Weighted cluster bounds for the attractive Hubbard model on the simple cubic lattice at n = 3/5

Spin-½ electrons move on an infinite three-dimensional lattice. The bond vectors, in the lattice basis, are (1,0,0), (0,1,0), (0,0,1). Each site has six bonds.

  H = −Σ_bonds t T_ij + Σ_sites U d_i,

with T_ij = Σ_σ (c†_iσ c_jσ + h.c.), n_i = n_i↑ + n_i↓ and d_i = n_i↑ n_i↓. Here t = 1 and U = −8. There are n = 3/5 electrons per site, and e is the ground-state energy per site. How well do clusters of 2 to 8 sites, and stars, bound e from below?

Bounds are rounded outwards (lower ones down, upper ones up), and levels are rounded down unless marked “about”. Unless stated otherwise, gaps and percentages come from the printed numbers.

Single bonds. Sharing each site's terms equally among its bonds writes H as a sum of two-site operators h.
  3 per cell: h = −T_12 − (4/3)(d_1 + d_2). Its covalent and even ionic singlets form [[0, −2], [−2, −4/3]]. With N = 0 to 4 electrons the lowest levels are 0, −1, −2/3 − (2/3)√10 ≥ −2.7749, −7/3 and −8/3.
A bond holds N = 6/5 on average, and the cheapest mixture has N = 0 and 2, with weights 2/5 and 3/5, so e ≥ 3 × [2/5 × (0) + 3/5 × (−2.7749)] ≥ −4.9949.

Stars. Give each site its own terms, with μ = −4.4, and half of each of its bonds. Its neighbours then enter through a single orbital 2, with hopping ½√(Σt²).
  Σt² = 6 × 1², so h = −√1.5 T_12 − 8 d_1 + 4.4 n_1, with lowest levels 0, 2.2 − 0.1√634 ≥ −0.3180, −0.8659, 2.6 − 0.1√474 ≥ 0.4228 and 0.8 for N = 0 to 4.
So e ≥ −0.8659 − 4.4 × 0.6 = −3.5059.

Upper bounds come from trial states. Uncorrelated sites, filled at random so as to minimize just the on-site terms, have energy −2.4. A BCS state (on-site pair amplitudes up to 0.39) gives e ≤ −2.9772. Separate rods holding 2/3 of the bonds, in matrix-product states of bond dimension 50, give e ≤ −2.8173. A gap is the distance from a lower bound to −2.9772, relative to the energy −2.4 + 2.9772 = 0.5772 gained over the uncorrelated sites.

Anderson's clusters. Averaging a ground state over the lattice's symmetries keeps its energy and gives equivalent terms equal means. So if a cluster operator h has the same total coefficient, for each type of term, as one cell of H − μ Σ n_i, then e − 0.6μ = ⟨h⟩, which is at least the lowest level λ of h over all sectors of particle number and Sᶻ. Each bound has its own best μ, and a cluster's means refer to a mixture of the lowest states of h with the right density. The table gives the lower bound on e when each total is shared equally, and when the shares are optimized. Sites are named by position, so 100 is the site at (1,0,0).
row | sites | shape | bonds | largest sector | equal weights | optimized | gap | seconds
(a) | 000 001 010 | path | 2 | 9 | −4.9766 | −4.6633 | 292% | <0.1
(b) | 000 001 010 011 | 4-ring | 4 | 36 | −4.1885 | −4.1885 | 210% | <0.1
(c) | 000 001 010 100 | star | 3 | 36 | −4.7402 | −4.2506 | 221% | <0.1
(d) | 000 001 010 011 100 | 4-ring, one dangling site | 5 | 100 | −4.1562 | −3.9821 | 174% | 0.2
(e) | 001 010 011 012 021 | star | 4 | 100 | −4.4572 | −3.9078 | 161% | 0.1
(f) | 000 001 010 011 100 101 | two 4-rings | 7 | 400 | −3.9190 | −3.8123 | 145% | 0.3
(g) | 001 010 011 012 021 111 | star | 5 | 400 | −4.2724 | −3.6735 | 121% | 0.3
(h) | 000 001 010 011 100 101 110 | three 4-rings | 9 | 1225 | −3.7864 | −3.6949 | 124% | 0.9
(i) | 011 101 110 111 112 121 211 | star | 6 | 1225 | −4.1384 | −3.5023 | 91% | 1
(j) | 000 001 010 011 100 101 110 111 | six 4-rings | 12 | 4900 | −3.5729 | −3.5729 | 103% | 2
(k) | 011 012 101 110 111 112 121 211 | 4-ring, four dangling sites | 8 | 4900 | −4.1359 | −3.4934 | 89% | 5
With equal weights (e), (g), (i) and (k) each lose to some smaller cluster. Optimized, (i) with 7 sites beats every equal-weight row. At equal size, optimized (e) beats (d), (g) beats (f), (i) beats (h) and (k) beats (j) despite having fewer bonds.

Number the sites as listed, from 1. Row (a) has bonds 12 13. Its optimized weights, at μ = −7.77, round to
  h = −3(T_12 + T_13)/2 − 5.77 d_1 − 2.23(d_2 + d_3)/2 + 4.77 n_1 + 3(n_2 + n_3)/2.
With 0, 1, 2, … electrons the lowest levels are about 0.000, 0.46, −0.001, 1.18, 1.72, 5.62, 7.54. The proved minimum gives e ≥ −0.0014 − 7.77 × 0.6 = −4.6634. A separate certificate, not shown, has less rounded coefficients, and its own minimum over all particle numbers gives −4.6633.

Row (f) has bonds 12 13 15 24 26 34 56. Its optimized weights, at μ = −5.06, round to
  h = −0.76 T_12 − 1.9(T_13 + T_15 + T_24 + T_26)/4 − 0.34(T_34 + T_56)/2 − 6.62(d_1 + d_2)/2 − 1.38(d_3 + d_4 + d_5 + d_6)/4 + 3.87(n_1 + n_2)/2 + 1.19(n_3 + n_4 + n_5 + n_6)/4.
The levels are about 0.00, −0.20, −0.778, −0.69, −0.776, −0.65, −0.73, −0.42, −0.25, 0.27, 0.42, 1.60, 2.12. The proved minimum gives e ≥ −0.7778 − 5.06 × 0.6 = −3.8138. A separate certificate with less rounded coefficients gives −3.8123.

Row (g) has bonds 13 23 34 35 36. Its optimized weights, at μ = −4.44, round to
  h = −3(T_13 + T_23 + T_34 + T_35 + T_36)/5 − 0.46(d_1 + d_2 + d_4 + d_5 + d_6)/5 − 7.54 d_3 + 0.25(n_1 + n_2 + n_4 + n_5 + n_6)/5 + 4.19 n_3.
The levels are about 0.00, −0.35, −1.010, −0.973, −1.009, −0.973, −1.009, −0.972, −1.008, −0.971, −1.008, 0.45, 0.88. The proved minimum gives e ≥ −1.0096 − 4.44 × 0.6 = −3.6736. A separate certificate with less rounded coefficients gives −3.6735.

Row (k) has bonds 12 15 26 35 45 56 57 58. In its certificate, at μ = −4.43, h is the sum over rows of the coefficient times the average of the operators.
operators | equal share | mean at equal shares (uncertified) | optimized coefficient, rounded
T_ij, total −3:
  T_12, T_26 | 1/4 | 1.11 | −0.06
  T_15, T_56 | 1/4 | 0.54 | −1.08
  T_35, T_45, T_57, T_58 | 1/2 | 0.84 | −1.86
d_i, total −8:
  d_1, d_6 | 1/4 | 0.16 | −0.73
  d_2 | 1/8 | 0.48 | 0.02
  d_3, d_4, d_7, d_8 | 1/2 | 0.11 | −0.16
  d_5 | 1/8 | 0.41 | −7.13
n_i, total 4.43:
  n_1, n_6 | 1/4 | 0.51 | 0.41
  n_2 | 1/8 | 1.24 | 0.01
  n_3, n_4, n_7, n_8 | 1/2 | 0.34 | 0.08
  n_5 | 1/8 | 1.19 | 3.93
The levels are about 0.00, −0.27, −0.832, −0.833, −0.835, −0.833, −0.837, −0.834, −0.839, −0.834, −0.840, −0.820, −0.828, −0.804, −0.77, 0.52, 0.86. The proved minimum gives e ≥ −0.8404 − 4.43 × 0.6 = −3.4984. A separate certificate with less rounded coefficients gives −3.4934. Equal weights let ⟨n_2⟩ exceed ⟨n_3⟩ by 0.90, and the optimum brings both to about 0.60.

Reweighting (k) gains 0.6425, or 55% of its gap at equal weights. By the unrounded bounds of separate runs, reweighting only n_i gives 35% of that gain, only d_i gives 19% and only T_ij gives 12%. Reweighting all but n_i gives 26%, all but d_i gives 45% and all but T_ij gives 71%.

The gap 0.5162 of (k) splits among the terms of H by the difference of their uncertified means:
term | coefficient per site | mean in the bound | in the best trial state | part of the gap
T_ij | −3 | 0.6113 | 0.3548 | 0.770
d_i | −8 | 0.2074 | 0.2391 | −0.254

Result: −3.4934 ≤ e ≤ −2.9772, a gap of 89%. The lower bound comes from the separate certificate for row (k).